Completing the square for a hindered plane rotor

(a) A plane rotor has H = −d²/dθ² + V with V = (1/2) cos 2θ + cos 4θ, on 2π-periodic functions and in units of its rotational constant. E₀ is its lowest energy. Bound E₀ from below by factorizing H, and from above by a trial state.
(b) As in (a), with V = 9 cos 2θ + cos 4θ.

Bounds are rounded outwards (lower ones down, upper ones up). Gaps, and the percentages by which bounds miss, come from the rounded numbers as printed.

(a) The ground state has no node, so work among states even in θ. With c = cos θ ∈ [−1, 1], V = 8c⁴ − 7c² + 1/2.

For real W(θ), integrating ‖ψ′ + Wψ‖² by parts gives H = A†A + U, with A = d/dθ + W and U = V + W′ − W². As A†A ≥ 0, E₀ ≥ inf U, and a number lies under U if the difference can be written with no negative term.

With W = ac³ sin θ, U = a²c⁸ − a²c⁶ + (4a + 8)c⁴ − (3a + 7)c² + 1/2, and inf U is largest near a = −1.39. For W = −(3c³/2) sin θ,
  W′ = 9c²/2 − 6c⁴ and W² = 9c⁶/4 − 9c⁸/4
  U = 9c⁸/4 − 9c⁶/4 + 2c⁴ − 5c²/2 + 1/2
  U + 5/9 = 9c⁸/4 − 9c⁶/4 + 2c⁴ − 5c²/2 + 19/18 = (c² − 2/3)²(9c⁴/4 + 3c²/4 + 2) + (1/6)(1 − c²) ≥ 0
so E₀ ≥ −5/9 > −0.55556.

With W = (bc³ + ac) sin θ, U = b²c⁸ + (2ab − b²)c⁶ + (a² − 2ab + 4b + 8)c⁴ + (−a² + 2a − 3b − 7)c² + 1/2 − a, and inf U is largest near a = 0.588 and b = −1.95. For W = (3c/5 − 2c³) sin θ,
  W′ = −8c⁴ + 36c²/5 − 3/5 and W² = −4c⁸ + 32c⁶/5 − 69c⁴/25 + 9c²/25
  U = 4c⁸ − 32c⁶/5 + 69c⁴/25 − 4c²/25 − 1/10
  U + 41/400 = 4c⁸ − 32c⁶/5 + 69c⁴/25 − 4c²/25 + 1/400 = 4(c⁴ − 4c²/5 + 1/40)² ≥ 0
so E₀ ≥ −41/400 = −0.1025.

Upper bound. The mean energy of any trial state is at least E₀. Take ψ = 1 − c²/4, so that ψ′ = (c/2) sin θ. Averaging over the normalized measure, ⟨cⁿ⁺²⟩/⟨cⁿ⟩ = (n + 1)/(n + 2) and odd moments vanish, so ⟨c²⟩ = 1/2, ⟨c⁴⟩ = 3/8, ⟨c⁶⟩ = 5/16 and ⟨c⁸⟩ = 35/128. Then
  norm = ⟨c⁴/16 − c²/2 + 1⟩ = 3/128 − 1/4 + 1 = 99/128
  kinetic = ⟨−c⁴/4 + c²/4⟩ = −3/32 + 1/8 = 1/32
  potential = ⟨c⁸/2 − 71c⁶/16 + 369c⁴/32 − 29c²/4 + 1/2⟩ = 35/256 − 355/256 + 1107/256 − 29/8 + 1/2 = −13/256
and E₀ ≤ (1/32 − 13/256)/(99/128) = −5/198 < −0.02525.

A more flexible state does better. Take ψ = 1 + 5c²/16 − c⁴/2, so that ψ′ = (2c³ − 5c/8) sin θ. With ⟨c¹⁰⟩ = 63/256 and ⟨c¹²⟩ = 231/1024 as well,
  norm = ⟨c⁸/4 − 5c⁶/16 − 231c⁴/256 + 5c²/8 + 1⟩ = 35/512 − 25/256 − 693/2048 + 5/16 + 1 = 1935/2048
  kinetic = ⟨−4c⁸ + 13c⁶/2 − 185c⁴/64 + 25c²/64⟩ = −35/32 + 65/32 − 555/512 + 25/128 = 25/512
  potential = ⟨2c¹² − 17c¹⁰/4 − 157c⁸/32 + 2857c⁶/256 + 1625c⁴/512 − 107c²/16 + 1/2⟩ = 231/512 − 1071/1024 − 5495/4096 + 14285/4096 + 4875/4096 − 107/32 + 1/2 = −419/4096
and E₀ ≤ (25/512 − 419/4096)/(1935/2048) = −73/1290 < −0.05658.

So −0.10250 ≤ E₀ ≤ −0.05658, a gap of 4.7% of the zero-point energy (0.974). Numerically (uncertified) E₀ ≈ −0.056982. On the same scale the lower bounds −0.55556 and −0.10250 miss it by 51% and 4.7%, and the upper bounds −0.02525 and −0.05658 by 3.3% and 0.041%. In the numerical state, and for the last W, ⟨A†A⟩ makes up 1% of E₀ + 41/400 and ⟨U + 41/400⟩ the other 99%.

(b) With c = cos θ ∈ [−1, 1], V = 8c⁴ + 10c² − 8.

With W = ac sin θ, U = (a² + 8)c⁴ + (−a² + 2a + 10)c² − a − 8, and inf U is largest near a = −2.97. For W = −3c sin θ,
  W′ = 3 − 6c² and W² = 9c² − 9c⁴
  U = 17c⁴ − 5c² − 5
  U + 43/8 = 17c⁴ − 5c² + 3/8 = 17(c² − 5/34)² + 1/136 ≥ 0
so E₀ ≥ −43/8 = −5.375.

With W = (bc³ + ac) sin θ, U = b²c⁸ + (2ab − b²)c⁶ + (a² − 2ab + 4b + 8)c⁴ + (−a² + 2a − 3b + 10)c² − a − 8, and inf U is largest near a = −3.14 and b = −2.52. For W = (−21c³/8 − 25c/8) sin θ,
  W′ = −21c⁴/2 + 13c²/8 + 25/8 and W² = −441c⁸/64 − 609c⁶/64 + 425c⁴/64 + 625c²/64
  U = 441c⁸/64 + 609c⁶/64 − 585c⁴/64 + 119c²/64 − 39/8
  U + 39/8 = c²(c² − 1/3)²(441c²/64 + 871/64) + (1/2)c²(c² − 5/6)² ≥ 0
so E₀ ≥ −39/8 = −4.875.

Upper bound. Take ψ = 1 − c², so that ψ′ = 2c sin θ. Averaging over the normalized measure, ⟨cⁿ⁺²⟩/⟨cⁿ⟩ = (n + 1)/(n + 2) and odd moments vanish, so ⟨c²⟩ = 1/2, ⟨c⁴⟩ = 3/8, ⟨c⁶⟩ = 5/16 and ⟨c⁸⟩ = 35/128. Then
  norm = ⟨c⁴ − 2c² + 1⟩ = 3/8 − 1 + 1 = 3/8
  kinetic = ⟨−4c⁴ + 4c²⟩ = −3/2 + 2 = 1/2
  potential = ⟨8c⁸ − 6c⁶ − 20c⁴ + 26c² − 8⟩ = 35/16 − 15/8 − 15/2 + 13 − 8 = −35/16
and E₀ ≤ (1/2 − 35/16)/(3/8) = −9/2 = −4.5.

A more flexible state does better. Take ψ = 1 − 8c²/5 + 13c⁴/20, so that ψ′ = (16c/5 − 13c³/5) sin θ. With ⟨c¹⁰⟩ = 63/256 and ⟨c¹²⟩ = 231/1024 as well,
  norm = ⟨169c⁸/400 − 52c⁶/25 + 193c⁴/50 − 16c²/5 + 1⟩ = 1183/10240 − 13/20 + 579/400 − 8/5 + 1 = 16027/51200
  kinetic = ⟨−169c⁸/25 + 117c⁶/5 − 672c⁴/25 + 256c²/25⟩ = −1183/640 + 117/16 − 252/25 + 128/25 = 1613/3200
  potential = ⟨169c¹²/50 − 2483c¹⁰/200 + 67c⁸/10 + 741c⁶/25 − 1372c⁴/25 + 178c²/5 − 8⟩ = 39039/51200 − 156429/51200 + 469/256 + 741/80 − 1029/50 + 89/5 − 8 = −50643/25600
and E₀ ≤ (1613/3200 − 50643/25600)/(16027/51200) < −4.7094.

So −4.8750 ≤ E₀ ≤ −4.7094, a gap of 5.0% of the zero-point energy (3.29). Numerically (uncertified) E₀ ≈ −4.71016. On the same scale the lower bounds −5.3750 and −4.8750 miss it by 20% and 5.0%, and the upper bounds −4.5000 and −4.7094 by 6.4% and 0.023%. In the numerical state, and for the last W, ⟨A†A⟩ makes up 19% of E₀ + 39/8 and ⟨U + 39/8⟩ the other 81%.